H₂⁺ at a bond length of 2 in a spheroidal cavity, lowest σu state: a moment bootstrap for the energy, and which identities to add

An electron moves around two fixed nuclei on the z axis: A, of charge 1, at z = −1, and B, of charge 1, at z = 1. Its distances are a from A and b from B. A hard wall confines it to a + b ≤ 6. E is the lowest level with angular momentum 0 about the z axis that is odd in z. In atomic units, without the constant Coulomb energy between A and B,
  H = −∇²/2 + V, with V = −1/a − 1/b.
A large variational calculation gives E ≈ −0.47754 (computed). The task is to prove a lower bound without a basis set.

Use the prolate spheroidal coordinates λ = (a + b)/2 and μ = (a − b)/2, and let p = λ² − μ², so that 1 ≤ λ ≤ 3, −1 ≤ μ ≤ 1 and V = −2λ/p. The lowest state is unique and has no nodes beyond those that its symmetry forces, so it is χ times a function of λ and μ that is even in μ, where χ = z. As ∇²χ = 0, ∇²(χf) = χΔf, where Δf = ∇²f + 2∇χ·∇f/χ. Then
  |∇λ|² = (λ² − 1)/p, |∇μ|² = (1 − μ²)/p, ∇λ·∇μ = 0, Δλ = 4λ/p − 2/(λp), Δμ = 2/(μp) − 4μ/p.

Let ψ be the lowest state, ⟨X⟩ the mean of X with weight |ψ|², and g = ∇ ln(ψ/χ). For any function f, ⟨f(H − E)⟩ = 0, which after integrating by parts reads
  ⟨f|g|²/2 + f(V − E) − Δf/4⟩ = 0.
For any vector field Y, integrating by parts gives
  ⟨Y·g + div Y/2⟩ = 0,
where div includes the weight |χ|², so that div(h∇v) = ∇h·∇v + hΔv. Here Y and ∇f must stay bounded near the charges, have no jumps, and grow at most like a power, so that no boundary term is left. The bootstrap keeps a few of these identities, forgets that they come from a wave function, and allows any probability distribution of the configuration and of g that satisfies them. The bound is the lowest energy of any allowed distribution. An identity that this distribution already satisfies can't improve it alone. One that it violates may not either, if other distributions tie with it. To prove a bound, add the identities with multipliers, so that f and Y become sums. Completing the square in g gives
  ⟨f(V − E) − Δf/4 + div Y/2 − |Y|²/(2f)⟩ ≤ 0, provided that f ≥ 0.
So if the function in these brackets is nowhere negative with E₀ in place of E, then (E − E₀)⟨f⟩ ≥ 0, and E ≥ E₀. “Proved” means that this was verified rigorously for all configurations by Bernstein subdivision. Proved bounds are rounded down, and the gaps and their percentages come from the bounds and E as printed. Limits are for ε → 0⁺, and a vanishing probability can still add to a mean that is large there. The distributions are rounded, so they meet even the kept identities only to within about 3% of their terms.

Each round scans a list of 26 simple identities for single additions, taking each f with its matching Y. It also looks for groups, by adding all the identities up to some degree and, if they gain, dropping the least useful in turn. It sets aside additions that gain too little, are numerically doubtful, or would bring more than 6 new identities or 17 in all. Of the rest it keeps the one with the largest estimate of ln(old gap/new gap)/(n + 1), even if another has a better bound. Here n is the number of identities added, and the gap is to the computed E. Any other additions shown are picked afterwards, and only if their bounds are worse and don't nearly tie. The tests on the distributions also come afterwards, and play no part in the choice.

Start with (1) and (2):
  (1) f = 1: ⟨|g|²⟩/2 − 2⟨λ/p⟩ − E = 0.
  (2) Y = ∇λ: ⟨∇λ·g⟩ + 2⟨λ/p⟩ − ⟨1/(λp)⟩ = 0.
With f = 1 and Y = 2∇λ, E ≥ −1.34 is proved, which leaves a gap of 0.86 to the computed E.
The allowed distribution with the lowest energy is about this one (computed), which no wave function has:
  probability 1 at λ = 3, μ = 1 (at the wall, on the axis, 2.0 from B), with g = −2∇λ
  probability 2.6ε at λ = 1 + ε, μ = 1 (at B), with g = −2∇λ

Round 1. Some of the candidate identities, tested on this distribution with E = −1.34:
  (3) Y = μ∇μ: ⟨μ∇μ·g⟩ + 3⟨1/p⟩/2 − 5⟨μ²/p⟩/2 = 0.
    Here the left side is 0 + 2.14 − 3.56 ≈ −1.42.
  (4) f = λ: ⟨λ|g|²⟩/2 + ⟨1/(λp)⟩/2 − ⟨λ/p⟩ − 2⟨λ²/p⟩ − E⟨λ⟩ = 0.
    Here the left side is 6.00 + 0.67 − 1.68 − 4.85 + 4.02 ≈ 4.16.
  (5) Y = λ∇λ: ⟨λ∇λ·g⟩ + 5⟨λ²/p⟩/2 − 3⟨1/p⟩/2 = 0.
    Here the left side is −6.00 + 6.06 − 2.14 ≈ −2.08.
Adding identities to those kept so far would give (computed):
  (3) and (4): E ≥ −0.73
  (5): E ≥ −0.95
Keep (3) and (4). Leaving one of them out would give, for example (computed):
  (3) alone: E ≥ −0.90
  (4) alone: E ≥ −0.91
With f = 1 + 0.3λ and Y = 2.4∇λ − 0.4μ∇μ, E ≥ −0.74 is proved, which leaves a gap of 0.26.
The allowed distribution with the lowest energy is about this one (computed), which no wave function has:
  probability 0.79 at λ = 2.16, μ = 1 (on the axis, 1.2 from B), with g = −1.46∇λ + 0.24∇μ
  probability 0.21 at λ = 1, μ = 0.6 (between A and B, 0.40 from B), with g = −1.85∇λ + 0.18∇μ

Round 2. Some of the candidate identities, tested on this distribution with E = −0.74:
  (6) f = λ³: ⟨λ³|g|²⟩/2 + 3⟨λ/p⟩ − 9⟨λ³/p⟩/2 − 2⟨λ⁴/p⟩ − E⟨λ³⟩ = 0.
    Here the left side is 8.5 + 2.4 − 11.3 − 10.0 + 6.0 ≈ −4.4.
  (7) Y = λ³∇λ: ⟨λ³∇λ·g⟩ + 7⟨λ⁴/p⟩/2 − 5⟨λ²/p⟩/2 = 0.
    Here the left side is −11.6 + 17.6 − 3.3 ≈ 2.7.
  (8) Y = λ²∇λ: ⟨λ²∇λ·g⟩ + 3⟨λ³/p⟩ − 2⟨λ/p⟩ = 0.
    Here the left side is −5.38 + 7.50 − 1.59 ≈ 0.53.
  (5) as above.
    Here the left side is −2.49 + 3.33 − 0.82 ≈ 0.02.
Adding identities to those kept so far would give (computed):
  (6) and (7): E ≥ −0.644
  (8): E ≥ −0.701
  (5): no gain (meaning under about 1% of what is left to gain)
Keep (6) and (7). Leaving one of them out would give, for example (computed):
  (6) alone: E ≥ −0.667
  (7) alone: E ≥ −0.690
With f = 1 + 2.2λ − 0.26λ³ and Y = (6.2 − 0.2λ³)∇λ − 0.85μ∇μ, E ≥ −0.648 is proved, which leaves a gap of 0.17.
The allowed distribution with the lowest energy is about this one (computed), which no wave function has:
  probability 0.54 at λ = 1.35, μ = 0.83 (0.52 from B), with g = −1.71∇λ + 0.21∇μ
  probability 0.46 at λ = 3, μ = 0 (at the wall, in the midplane), with g = −1.38∇λ

Round 3. Some of the candidate identities, tested on this distribution with E = −0.648:
  (9) f = λ²: ⟨λ²|g|²⟩/2 + 3⟨1/p⟩/2 − 5⟨λ²/p⟩/2 − 2⟨λ³/p⟩ − E⟨λ²⟩ = 0.
    Here the left side is 4.55 + 0.79 − 3.32 − 5.10 + 3.32 ≈ 0.24.
  (5) as above.
    Here the left side is −2.60 + 3.32 − 0.79 ≈ −0.07.
  (10) Y = λμ∇μ: ⟨λμ∇μ·g⟩ + 3⟨λ/p⟩/2 − 5⟨λμ²/p⟩/2 = 0.
    Here the left side is 0.03 + 1.19 − 1.11 ≈ 0.11.
Adding identities to those kept so far would give (computed):
  (9): E ≥ −0.607
  (5): E ≥ −0.623
  (10): E ≥ −0.632
Keep (9). With f = 1 − 0.03λ + 0.34λ² − 0.145λ³ and Y = (2.257 − 0.08λ³)∇λ − 0.3μ∇μ, E ≥ −0.61 is proved, which leaves a gap of 0.13.
One more round was tried, but did not end in a better proved bound.

With 7 identities, the gap is 15% of the first one.